C–H stretches of 1-iodopropyne with 2 quanta

In 1-iodopropyne (SMILES CC#CI), take 3 C–H bonds that share their C atom, and no other motion. With Δrᵢ a bond's extension and Morse parameters a = 1.95 Å⁻¹, let xᵢ = aᵢΔrᵢ ∈ ℝ, pᵢ = −i∂/∂xᵢ and yᵢ = 1 − exp(−xᵢ). Masses, angles and B3LYP/def2-SVP force constants, rounded, give in cm⁻¹

H = 68.9(p₁² + p₂² + p₃²) − 3.25(p₁p₂ + p₁p₃ + p₂p₃) + 34700(y₁² + y₂² + y₃²) + 410(y₁y₂ + y₁y₃ + y₂y₃).

With eigenvalues E₀ ≤ E₁ ≤ … counted by multiplicity, enclose the cluster E₄ to E₉, in which the bonds share 2 quanta. All claims are about this model, not about experiment.

Bounds, including derived ones and the highest Ritz value, are rounded outwards (lower ones down, upper ones up), and the fraction paid for each cross term is rounded up. Percentages come from the printed numbers.

Uncoupled, the Morse levels are 3092.462(v + ½) − 68.9(v + ½)². In products of those states the cluster's diagonal energies are 10360.8 for |200⟩, |020⟩, |002⟩; 10499.4 for |110⟩, |101⟩, |011⟩. Moving one quantum gives elements such as ⟨200|H|110⟩ = −34.8 and ⟨110|H|101⟩ = −25.5; for harmonic bonds 1 and 2 with a single quantum it would be −1.625·22.44 + 205/22.44 = −27.3, where 22.44 is √(34700/68.9). The eigenvalues of this block are the usual local-mode estimate, and are not bounds.

To count levels, pay for each cross term out of its two squares (2|ab| ≤ a² + b²). That leaves 0.952 of the pᵢ² terms and 0.988 of the yᵢ² terms, so H is at least a sum of Morse oscillators with levels 2999.171(v + ½) − 65.5928(v + ½)². It gives E₄ ≥ 10054.3, which is 263 too low. But it has just 10 states with at most 2 quanta, and the lowest of the others, |003⟩, proves E₁₀ ≥ 12659.9.

That is 2128 above the highest Ritz value in those 10 products, 10532.03, so Temple's inequality, with that Ritz vector's variance, gives E₉ ≥ 10527.14. For the other levels it would divide by spacings inside the cluster. Lehmann's method needs only the outer gap: if (H − λ)(H − 12659.9) is negative on a j-dimensional space, then E_(10−j) > λ. The table gives the distance between Lehmann's and Ritz's bounds before rounding, for three levels and for the widest in the cluster, which is also given relative to the cluster's spread of 213.

quanta in the basis | functions | E₀ | E₄ | E₉ | widest | widest/spread | time
≤ 2 | 10 | 0.067 | 8.6 | 4.9 | 8.6 | 4.0% | 60 ms
≤ 4 | 35 | 0.00060 | 1.3 | 0.64 | 1.3 | 0.61% | 70 ms
≤ 6 | 84 | 1.1×10⁻⁵ | 0.016 | 0.011 | 0.016 | 0.0075% | 100 ms
≤ 8 | 165 | 6.4×10⁻⁷ | 0.00046 | 0.00031 | 0.00046 | 0.00022% | 400 ms

The best enclosures are 4586.63313 ≤ E₀ ≤ 4586.63314 and the following. The last column is the Ritz state's weight on products with all quanta in one bond, uncertified.

level | enclosure | block's eigenvalue | which is | weight
E₄ | [10317.3916, 10317.3921] | 10320.63 | too high | 0.77
E₅, E₆ | [10352.3453, 10352.3458] | 10354.80 | too high | 0.96
E₇ | [10484.2246, 10484.2251] | 10486.27 | too high | 0.23
E₈, E₉ | [10530.2392, 10530.2396] | 10532.01 | too high | 0.04

The same calculation encloses the lower clusters. The lowest 3 levels of a cluster span [77.576, 77.577] with 1 quantum and [34.953, 34.955] with 2. So for these C–H bonds the span provably shrinks from 1 to 2 quanta.

Gaps and ratios use the printed bounds unless stated. Intermediate decimals and uncertified values are each rounded from full precision.